Electrons at fillings 2/9, 2/5 and 4/7 of bilayer graphene's N = 2 Landau level, with softened Coulomb repulsion

Spin-polarized electrons on the infinite plane are confined to bilayer graphene's N = 2 Landau level, with ν particles per flux quantum. Lengths are in magnetic lengths ℓ, and energies in e²/ℓ. The Coulomb law is softened over a length 0.8. The pair potential is v(r) = 1/√(r² + 0.64), with transform v̂(k) = 2π exp(−0.8k)/k. The level's form factor is F = 1 − (1/2)x + (1/16)x², with x = k². We bound ε, the least interaction energy per particle less the uniform mean field, in this projected model.

Bounds are rounded outwards: lower ones and their terms down, and upper ones (the trial states' energies) up. Gaps and percentages come from the printed numbers.

The guiding centres Rⱼ have a structure factor s = ⟨|Σⱼ exp(ik·Rⱼ)|²⟩/N ≥ 0, averaged over angles and without the mean density's peak. Write x = k² and [f] = ∫s f exp(−x/2) dx. A particle has on average aₘ = 2ν − 2(−1)ᵐ + [Lₘ] ≥ 0 partners of relative angular momentum m, with Laguerre's Lₘ(x). The statistics make aₘ = 0 for even m. Pairs of holes can't be negative in number either, so aₘ ≥ 8 − 4/ν for odd m. With U = (1 − (1/2)x + (1/16)x²)² v̂/(4π), ε = ε₀ + [U]/2, where ε₀ = −½∫U exp(−x/2) dx = −0.25478, rounded down. Since s ≥ 0, any W ≤ U has [W] ≤ [U]. A certificate is a W whose moment the constraints bound from below. Interval arithmetic proves each inequality for all x > 0.

Those are the pair constraints. For three-fermion operators O, ⟨O†O + OO†⟩ ≥ 0 gives matrix conditions on the same unknowns. T2 is for a pair with odd m and a hole with angular momentum j about it, up to some m + j. Its diagonal is aₘ/4 + [ψ] ≥ 1, where ψ = 2(i!/(i + l)!) xˡ Lᵢ⁽ˡ⁾(x)² exp(−x/2), i = min(m, j) and l = |m − j|. T1 is for three particles, up to some total angular momentum, and starts with 3a₁ + a₃ ≥ 16 − 16/(3ν).

ν = 2/9.
W = 0.0709L₀ + 0.042L₁ + 0.0224L₂ + 0.0097L₃ + 0.0042L₄ + 0.0013L₅ = 0.1505 − 0.1392x + 0.0897x²/2 − 0.0395x³/6 + 0.0107x⁴/24 − 0.0013x⁵/120 ≤ U

x | 0.5 | 1 | 1.7 | 4 | 6 | 10 | 14.3
U | 0.2354 | 0.0711 | 0.0148 | 0 | 0.0018 | 0.0638 | 0.2822
W | 0.0913 | 0.0500 | 0.0147 | −0.0070 | 0.0015 | 0.0352 | 0.2453

So [W] = 0.089 − 0.301ν + 0.042a₁ + 0.0097a₃ + 0.0013a₅, and ε ≥ −0.25478 + 0.01105 = −0.24373.

ν = 2/5.
W = 0.0125L₀ + 0.00576L₁ + 0.0028L₂ + 0.0003L₄ − 0.00011L₆ = 0.02125 − 0.0119x + 0.00295x²/2 + 0.001x³/6 − 0.00135x⁴/24 + 0.00066x⁵/120 − 0.00011x⁶/720 ≤ U

x | 0.5 | 1 | 2 | 2.7 | 4 | 6.4 | 10 | 16.2
U | 0.2354 | 0.0711 | 0.0071 | 0.0009 | 0 | 0.0034 | 0.0638 | 0.4295
W | 0.0157 | 0.0109 | 0.0039 | 0.0009 | −0.0015 | 0.0034 | 0.0511 | 0.4252

So [W] = 0.01946 − 0.0425ν + 0.00576a₁, and ε ≥ −0.25478 + 0.00123 = −0.25355.

ν = 4/7.
W = 0.00886L₀ + 0.00405L₁ + 0.00218L₂ + 0.00036L₄ + 0.00009L₅ = 0.01554 − 0.0103x + 0.00524x²/2 − 0.00234x³/6 + 0.00081x⁴/24 − 0.00009x⁵/120 ≤ U

x | 0.5 | 1 | 2 | 2.9 | 4 | 6.1 | 10 | 15
U | 0.2354 | 0.0711 | 0.0071 | 0.0004 | 0 | 0.0021 | 0.0638 | 0.3332
W | 0.0110 | 0.0075 | 0.0028 | 0.0004 | −0.0008 | 0.0021 | 0.0470 | 0.2734

So [W] = 0.0009 + 0.00405(a₁ − 1) + 0.00009(a₅ − 1), and ε ≥ −0.25478 + 0.00045 = −0.25433.

Upper bounds come from Hartree–Fock states. Uniform occupation gives νε₀, and each density wave adds its direct energy less its exchange.

State | ν = 2/9 | ν = 2/5 | ν = 4/7
uniform occupation | −0.0566 | −0.1019 | −0.1455
stripes | −0.1988 (period 5.4) | −0.2205 (period 4.9) | −0.2307 (period 4.8)
triangular Wigner crystal | −0.2256 | −0.2312 | −0.2372 (of holes)
triangular crystal of 2-particle bubbles | −0.1911 | −0.2274 | −0.2356 (of holes)
triangular crystal of 3-particle bubbles | −0.1434 | −0.2139 | −0.2278 (of holes)
triangular crystal of 4-particle bubbles | – | −0.1952 | −0.2163 (of holes)

Optimized lower bounds follow, first from the pair constraints up to a given m, and last with one group of them left out.

Constraints | ν = 2/9 | ν = 2/5 | ν = 4/7 | Time
s ≥ 0 alone | −0.2548 | −0.2548 | −0.2548 | –
m ≤ 1 | −0.2537 | −0.2548 | −0.2548 | 0.04 s
m ≤ 3 | −0.2465 | −0.2539 | −0.2545 | 0.06 s
m ≤ 5 | −0.2435 | −0.2537 | −0.2544 | 0.05 s
m ≤ 7 | −0.2432 | −0.2536 | −0.2543 | 0.06 s
m ≤ 11 | −0.2429 | −0.2535 | −0.2543 | 0.09 s
m ≤ 15 | −0.2428 | −0.2535 | −0.2543 | 0.09 s
m ≤ 19 | −0.2426 | −0.2535 | −0.2543 | 0.1 s
pairs and T1 to 15 | −0.2426 | −0.2534 | −0.2539 | 0.2 s
pairs and T2 to 4 | −0.2426 | −0.2535 | −0.2543 | 0.1 s
pairs and T2 to 10 | −0.2420 | −0.2508 | −0.2520 | 0.6 s
pairs and T1 to 15 and T2 to 16 | −0.2399 | −0.2493 | −0.2509 | 1.3 s
m ≤ 19 without the statistics' zeros | −0.2428 | −0.2536 | −0.2543 | –
m ≤ 19 without aₘ ≥ 0 | −0.2547 | −0.2547 | −0.2543 | –
m ≤ 19 without hole pairs | – | – | −0.2548 | –

With gaps relative to the best trial state's gain over uniform occupation:
At ν = 2/9, −0.2399 ≤ ε ≤ −0.2256 (8.5%); T1 and T2 close 16% of the gap that pairs leave.
At ν = 2/5, −0.2493 ≤ ε ≤ −0.2312 (14%); T1 and T2 close 19% of the gap that pairs leave.
At ν = 4/7, −0.2509 ≤ ε ≤ −0.2372 (15%); T1 and T2 close 20% of the gap that pairs leave.

The first amplitudes at the relaxations' optima are uncertified, and 0 means under 0.0005.

m | 1 | 3 | 5 | 7
pseudopotential Vₘ | 0.382 | 0.281 | 0.225 | 0.190
ν = 2/9: aₘ with pair constraints | 0 | 0 | 0 | 3.39
with T1 and T2 | 0 | 0 | 1.18 | 0.83
in the best trial state | 0.03 | 0.31 | 1.03 | 1.64
ν = 2/5: aₘ with pair constraints | 0 | 2.65 | 1.59 | 3.55
with T1 and T2 | 0.16 | 2.60 | 1.89 | 0.99
in the best trial state | 0.59 | 2.01 | 2.12 | 1.28
ν = 4/7: aₘ with pair constraints | 1.00 | 3.56 | 1.87 | 3.50
with T1 and T2 | 1.26 | 3.00 | 2.49 | 1.85
in the best trial state | 1.56 | 2.66 | 2.56 | 1.95